Weighted clusters for the mixed-spin (3/2, 1/2) Heisenberg model on the two-sublattice simple cubic lattice

Spins 3/2 (A sites) and 1/2 (B sites) sit on the infinite simple cubic lattice. Its 3D cell has two sites (A, B), and B(0,1,0) is B shifted by (0,1,0) cells. Each cell's six bonds are equivalent, with J = 1: A–B, A–B(0,1,0), A–B(0,0,−1), A–B(−1,1,0), A–B(−1,0,−1), A–B(−1,1,−1).
H = Σ J Sᵢ·Sⱼ counts each bond once, with ħ = 1. Bound the ground-state energy per site, e.

Bounds are rounded outwards (lower ones down, upper ones up), and a tiny safety margin can shift even round values. Gaps and percentages come from the printed numbers.

Let c be the mean of ⟨S·S⟩ over the bonds. Then e = 3c. Adding angular momenta shows 6c ≥ −5 on a six-arm star (B, A, A(0,−1,0), A(0,0,1), A(1,−1,0), A(1,0,1), A(1,−1,1)). Multiplying by 0.5 gives e ≥ −2.5000.

Any state bounds e from above. These repeat a unit along the given cell vectors, perhaps with commuting or disjoint gates on top, so that interval arithmetic can evaluate them on the infinite lattice.
optimized unit | repeated by | e ≤
two unentangled spins | (1,0,0) (0,1,0) (0,0,1) | −2.25 + 10⁻⁶
two spins with 6 commuting gates exp(−iθSᶻSᶻ), one a bond, in local axes | (1,0,0) (0,1,0) (0,0,1) | −2.4451
one 8-site cluster | (1,1,1) (1,−1,1) (1,−1,−1) | −2.3531
one 8-site cluster joined by one 3-site and two 2-site gates | (1,1,1) (1,0,2) (1,−1,−1) | −2.3885

For Anderson's cluster bound, spread one cell's total coupling, 6 for c, over the matching terms in a cluster, to make an operator W. Averaged over its symmetry copies, ⟨W⟩ = 2e in the ground state, so e ≥ λ/2 for its lowest eigenvalue λ. The weights can be tuned, and other terms added with weights that cancel over equivalent places, since neither changes that average. These are six of 35 clusters tried with tuned weights, each the best trade-off of bound and simplicity in its size range, except V, picked as a weaker contrast:
I, A with one of its six neighbours and one further site: A, B(−1,1,−1), A(−1,1,−1)
II, A with two of its six neighbours and two further sites: A, B(−1,1,−1), B, A(−1,1,−1), A(1,−1,1)
III, B with five of its six neighbours: B, A, A(0,−1,0), A(0,0,1), A(1,−1,0), A(1,0,1)
IV, B with its six neighbours: B, A, A(0,−1,0), A(0,0,1), A(1,−1,0), A(1,0,1), A(1,−1,1)
V, A with its six neighbours: A, B, B(0,1,0), B(0,0,−1), B(−1,1,0), B(−1,0,−1), B(−1,1,−1)
VI, B with its six neighbours and one further site: B, A, A(1,−1,1), B(−1,1,−1), A(0,−1,0), A(0,0,1), A(1,−1,0), A(1,0,1)

The table has certified lower bounds on e, with the number of free weights in brackets. The gap is from a row's best bound to the best trial state's energy, relative to that energy's magnitude, 2.4451.
cluster | sites | bonds | equal weights | tuned weights | added pair terms | added four-site terms | gap | seconds
I | 3 | 2 | −3.0001 | none free | none free | not run | 23% | <0.1
II | 5 | 4 | −2.9761 | −2.9748 (1) | none free | none free | 22% | <0.1
III | 6 | 5 | −2.5501 | −2.5501 (1) | −2.5501 (3) | −2.5501 (6) | 4.3% | 0.1
IV | 7 | 6 | −2.5001 | none free | none free | none free | 2.2% | <0.1
V | 7 | 6 | −3.0001 | none free | none free | none free | 23% | <0.1
VI | 8 | 7 | −2.6414 | −2.5001 (3) | −2.5001 (9) | not run | 2.2% | 0.5
The 6 sites of III beat the 7 of V by 0.45.

Number the sites of IV from 1 to 7. Equal weights put 1 for c on 1–2, 1–3, 1–4, 1–5, 1–6, 1–7. For total Sᶻ = 13/2, 15/2, 17/2, 19/2, W's lowest levels are −5.0000, −5.0000, −5.0000, 4.5000, and no other sector goes below the least of them. Interval Cholesky factorization proves W ≥ −5.0001, so e ≥ −2.5001.

No cluster here improves on the −2.5000 worked out above. So −2.5000 ≤ e ≤ −2.4451, which is 0.1951 to 0.2500 below the unentangled state's −2.25. Quantum Monte Carlo on 1024 sites at temperature 1/20 gives an uncertified −2.4603 ± 0.0004, 72% of the way from the lower bound to the upper.